48 particles with the Gaussian core exp(−2r²) in a periodic 2D cell

48 identical classical particles lie in a periodic cell of area 48, which is a 1 : √2 rectangle. They and their images interact by v(r) = exp(−2r²). Enclose e₀, the least value of the energy per particle e.

Bounds, including those on the frustration, are rounded outwards (lower ones down, upper ones up). Gaps come from the printed bounds.

The edges are 5.826, 8.239, and the wave exp(2πik·x) with indices (n₁ n₂) has k² = q/67.882, where q = 2n₁² + n₂². Take Ewald's split v = s + w with w = v and s = 0, as this Gaussian is wide, and let a hat denote the Fourier transform. Then e = b + ½ Σ s(r) + ½ Σ m ŵ(k). The first sum is over a particle's partners and images, averaged over particles, and the second over k ≠ 0, with m = |Σ exp(2πik·x)|²/2304. The constant is b = [ŵ(0) − w(0)]/2 = 0.285398. Both sums are nonnegative, so e₀ ≥ 0.2853.

A Bravais lattice fits if its reciprocal basis has integer indices with determinant ±48. The best found are:
basis | q | first three r (partners) | ½ Σ m ŵ | e, at most
(6 0) (3 8) | 72, 82 | 1.03 (2), 1.099 (4), 1.825 (4) | 0.01647 | 0.30187
(4 −6) (6 3) | 68, 81 | 1.001 (2), 1.092 (2), 1.145 (2) | 0.01799 | 0.30339
(2 8) (6 0) | 72, 72 | 1.03 (4), 1.189 (2), 1.682 (2) | 0.018213 | 0.30362
(3 7) (6 −2) | 67, 76 | 0.993 (2), 1.058 (2), 1.208 (2) | 0.019485 | 0.30489
None of 304 numerical descents beats the first.

Following Delsarte and Yudin, move a function g(x) = Σ g_k cos(2πk·x)/48 from the first sum to the second. Both stay nonnegative if g lies below s summed over images and g_k ≥ −ŵ(k), and the bound rises by [g₀ − g(0)]/2. Linear programs find g, and Taylor bounds on boxes prove the inequality. Gaps are relative to the 0.0165 between b and the upper bound. Unused waves have g_k = 0, so their ½ Σ m ŵ is dropped, which is listed for the best trial on the same scale. The relaxed (dual) optimum can give an unused wave an impossible m ≤ −0.002, and the first with k² < 5.5 is named.
q up to | waves | lower bound | gap | dropped | violated | seconds
22 | 50 | no gain | – | 100% | m(3 5) = −0.023 | 0.03
44 | 100 | no gain | – | 100% | m(5 5) = −0.011 | 0.04
76 | 172 | 0.2866 | 93% | 49% | m(4 8) = −0.051 | 0.5
152 | 336 | 0.30108 | 4.8% | under 0.1% | m(4 11) = −0.14 | 0.5
228 | 514 | 0.30151 | 2.2% | under 0.1% | m(6 13) = −0.0064 | 2.1
342 | 766 | 0.30152 | 2.1% | under 0.1% | m(10 12) = −0.0065 | 3.7
So 0.30152 ≤ e₀ ≤ 0.30187.

Some waves of the best certificate, with m averaged over those related by symmetry (uncertified; 0 means zero within the solvers' tolerance):
indices | number | q | k | ŵ | ŵ + g_k | m, relaxed | m, trial
(0 1) | 2 | 1 | 0.121 | 1.46 | 1.31 | 0 | 0
(1 0) | 2 | 2 | 0.172 | 1.36 | 1.22 | 0 | 0
(1 1) | 4 | 3 | 0.210 | 1.26 | 1.13 | 0 | 0
(0 8) | 2 | 64 | 0.971 | 0.0150 | 0.0012 | 0 | 0
(1 8) | 4 | 66 | 0.986 | 0.0130 | 0.00069 | 0 | 0
(5 4) | 4 | 66 | 0.986 | 0.0130 | 0.00097 | 0 | 0
(3 7) | 4 | 67 | 0.993 | 0.0120 | 0.00058 | 0 | 0
(4 6) | 4 | 68 | 1.001 | 0.0112 | 0.00039 | 0 | 0
(2 8) | 4 | 72 | 1.030 | 0.00837 | 0 | 0.14 | 0
(6 0) | 2 | 72 | 1.030 | 0.00837 | 0 | 0.092 | 1
(6 1) | 4 | 73 | 1.037 | 0.00779 | 0 | 0.047 | 0
(5 5) | 4 | 75 | 1.051 | 0.00673 | 0 | 0.21 | 0
(6 2) | 4 | 76 | 1.058 | 0.00626 | 0 | 0.17 | 0
(0 9) | 2 | 81 | 1.092 | 0.00435 | 0 | 0.26 | 0
(4 7) | 4 | 81 | 1.092 | 0.00435 | 0 | 0.21 | 0
(6 3) | 4 | 81 | 1.092 | 0.00435 | 0 | 0.20 | 0
(3 8) | 4 | 82 | 1.099 | 0.00405 | 0 | 0.19 | 1
(1 9) | 4 | 83 | 1.106 | 0.00376 | 0 | 0.12 | 0
(5 6) | 4 | 86 | 1.126 | 0.00303 | 0 | 0.058 | 0
(6 4) | 4 | 88 | 1.139 | 0.00262 | 0.00021 | 0 | 0
(9 8) | 4 | 226 | 1.825 | 1.15×10⁻⁷ | 1.7×10⁻⁵ | 0 | 1
Over all waves, and from unrounded values, the trial's ½ Σ (ŵ + g_k) m is 13% of the gap, with 10% from (9 8), and its pairs' s − g is the rest.

The infinite triangular crystal has e = 0.301194. This cell provably frustrates it, by between 0.00032 and 0.00068 per particle.